Completing the square for an oscillator with a non-polynomial term on the half-line

(a) A particle on the half-line x > 0, with ψ(0) = 0, has H = −d²/dx² + V with V = 2x² + 2/(1 + x²)² (ħ²/2m = 1). E₀ is its lowest energy. Bound E₀ from below by factorizing H, and from above by a trial state.
(b) As in (a), with V = 4x² + 2/(1 + x²)².

Bounds are rounded outwards (lower ones down, upper ones up). Gaps, and the percentages by which bounds miss, come from the rounded numbers as printed.

(a) Writing ψ = xf(x) makes f a radial function in 3 dimensions, with ∇²f = f″ + 2f′/x and weight x². Put y = 1/(1 + x²) ∈ (0, 1], so that y′ = −2xy², x² = 1/y − 1 and V = 2/y − 2 + 2y².

For real W(x), integrating ‖f′ + Wf‖² by parts gives H = A†A + U, with A = d/dx + W and U = V + div W − W², where div W = W′ + 2W/x. As A†A ≥ 0, E₀ ≥ inf U, and a number lies under U if the difference can be written with no negative term.

With W = ax, U = (2 − a²)/y + a² + 3a − 2 + 2y², and inf U is largest near a = 1.27. For W = 5x/4,
  div W = 15/4 and W² = 25/(16y) − 25/16
  U = 7/(16y) + 53/16 + 2y²
  y(U − 14/3) = 7/16 − 65y/48 + 2y³ = 2y(y − 1/2)² + 2(y − 89/192)² + 143/18432 ≥ 0
so E₀ ≥ 14/3 > 4.66.

With W = x(a + by), U = (2 − a²)/y + a² − 2ab + 3a − 2 + (2ab − b² + b)y + (b² + 2b + 2)y², and inf U is largest near a = 1.41 and b = −0.362. For W = x(141/100 − 9y/25),
  div W = 423/100 − 9y/25 − 18y²/25 and W² = 19881/(10000y) − 30033/10000 + 1431y/1250 − 81y²/625
  U = 119/(10000y) + 52333/10000 − 1881y/1250 + 881y²/625
  y(U − 1213/250) = 119/10000 + 3813y/10000 − 1881y²/1250 + 881y³/625 = (881/625)y(y − 11/20)² + (143/3125)(y − 1/2)² + 23/50000 + 41y/62500 ≥ 0
so E₀ ≥ 1213/250 > 4.85.

Upper bound. The mean energy of any trial state is at least E₀. The state f = y^a has ⟨yⁿ⁺¹⟩/⟨yⁿ⟩ = (4a + 2n − 3)/(2(2a + n)), and kinetic energy 3a(4a − 3)/(2(2a + 1)). So ⟨H⟩ = 3a(4a − 3)/(2(2a + 1)) + 4(2a − 1)/(4a − 5) − 2 + (4a − 1)(4a − 3)/(4a(2a + 1)), which has a minimum near a = 1.94, and a = 2 gives E₀ ≤ 3 + 4 − 2 + 7/8 = 47/8 < 5.88.

A more flexible state does better. Take f = (1 − 3y/4)φ with φ = y^(9/4), so that f′/φ = x(39y²/8 − 9y/2). Averaging over the normalized φ², ⟨yⁿ⁺¹⟩/⟨yⁿ⟩ = 2(n + 3)/(2n + 9), so ⟨1/y⟩ = 7/4, ⟨y⟩ = 2/3, ⟨y²⟩ = 16/33, ⟨y³⟩ = 160/429 and ⟨y⁴⟩ = 128/429. Then
  norm = ⟨1 − 3y/2 + 9y²/16⟩ = 1 − 1 + 3/11 = 3/11
  kinetic = ⟨81y/4 − 513y²/8 + 4329y³/64 − 1521y⁴/64⟩ = 27/2 − 342/11 + 555/22 − 78/11 = 6/11
  potential = ⟨2/y − 5 + 33y/8 + 7y²/8 − 3y³ + 9y⁴/8⟩ = 7/2 − 5 + 11/4 + 14/33 − 160/143 + 48/143 = 139/156
and E₀ ≤ (6/11 + 139/156)/(3/11) = 2465/468 < 5.27.

So 4.85 ≤ E₀ ≤ 5.27, a gap of 13% of the zero-point energy (3.13). Numerically (uncertified) E₀ ≈ 4.909. On the same scale the lower bounds 4.66 and 4.85 miss it by 8.0% and 1.9%, and the upper bounds 5.88 and 5.27 by 31% and 12%. In the numerical state, and for the last W, ⟨A†A⟩ makes up under 1% of E₀ − 1213/250 and ⟨U − 1213/250⟩ the rest.

(b) Put y = 1/(1 + x²) ∈ (0, 1], so that y′ = −2xy², x² = 1/y − 1 and V = 4/y − 4 + 2y².

With W = ax, U = (4 − a²)/y + a² + 3a − 4 + 2y², and inf U is largest near a = 1.83. For W = 9x/5,
  div W = 27/5 and W² = 81/(25y) − 81/25
  U = 19/(25y) + 116/25 + 2y²
  y(U − 331/50) = 19/25 − 99y/50 + 2y³ = (y − 3/5)²(3/8 + 2y) + (81/40)(y − 5/9)² ≥ 0
so E₀ ≥ 331/50 = 6.62.

Upper bound. The state f = y^a has ⟨yⁿ⁺¹⟩/⟨yⁿ⟩ = (4a + 2n − 3)/(2(2a + n)), and kinetic energy 3a(4a − 3)/(2(2a + 1)). So ⟨H⟩ = 3a(4a − 3)/(2(2a + 1)) + 8(2a − 1)/(4a − 5) − 4 + (4a − 1)(4a − 3)/(4a(2a + 1)), which has a minimum near a = 2.23, and a = 2 gives E₀ ≤ 3 + 8 − 4 + 7/8 = 63/8 < 7.88.

A more flexible state does better. Take f = (1 − 4y/5)φ with φ = y³, so that f′/φ = x(32y²/5 − 6y). Averaging over the normalized φ², ⟨yⁿ⁺¹⟩/⟨yⁿ⟩ = (2n + 9)/(2(n + 6)), so ⟨1/y⟩ = 10/7, ⟨y⟩ = 3/4, ⟨y²⟩ = 33/56, ⟨y³⟩ = 429/896 and ⟨y⁴⟩ = 715/1792. Then
  norm = ⟨1 − 8y/5 + 16y²/25⟩ = 1 − 6/5 + 66/175 = 31/175
  kinetic = ⟨36y − 564y²/5 + 2944y³/25 − 1024y⁴/25⟩ = 27 − 4653/70 + 9867/175 − 572/35 = 199/350
  potential = ⟨4/y − 52/5 + 224y/25 − 14y²/25 − 16y³/5 + 32y⁴/25⟩ = 40/7 − 52/5 + 168/25 − 33/100 − 429/280 + 143/280 = 239/350
and E₀ ≤ (199/350 + 239/350)/(31/175) = 219/31 < 7.07.

So 6.62 ≤ E₀ ≤ 7.07, a gap of 9.3% of the zero-point energy (4.83). Numerically (uncertified) E₀ ≈ 6.833. On the same scale the lower bound misses it by 4.4%, and the upper bounds 7.88 and 7.07 by 22% and 4.9%. In the numerical state, ⟨A†A⟩ makes up 2% of E₀ − 331/50 and ⟨U − 331/50⟩ the other 98%.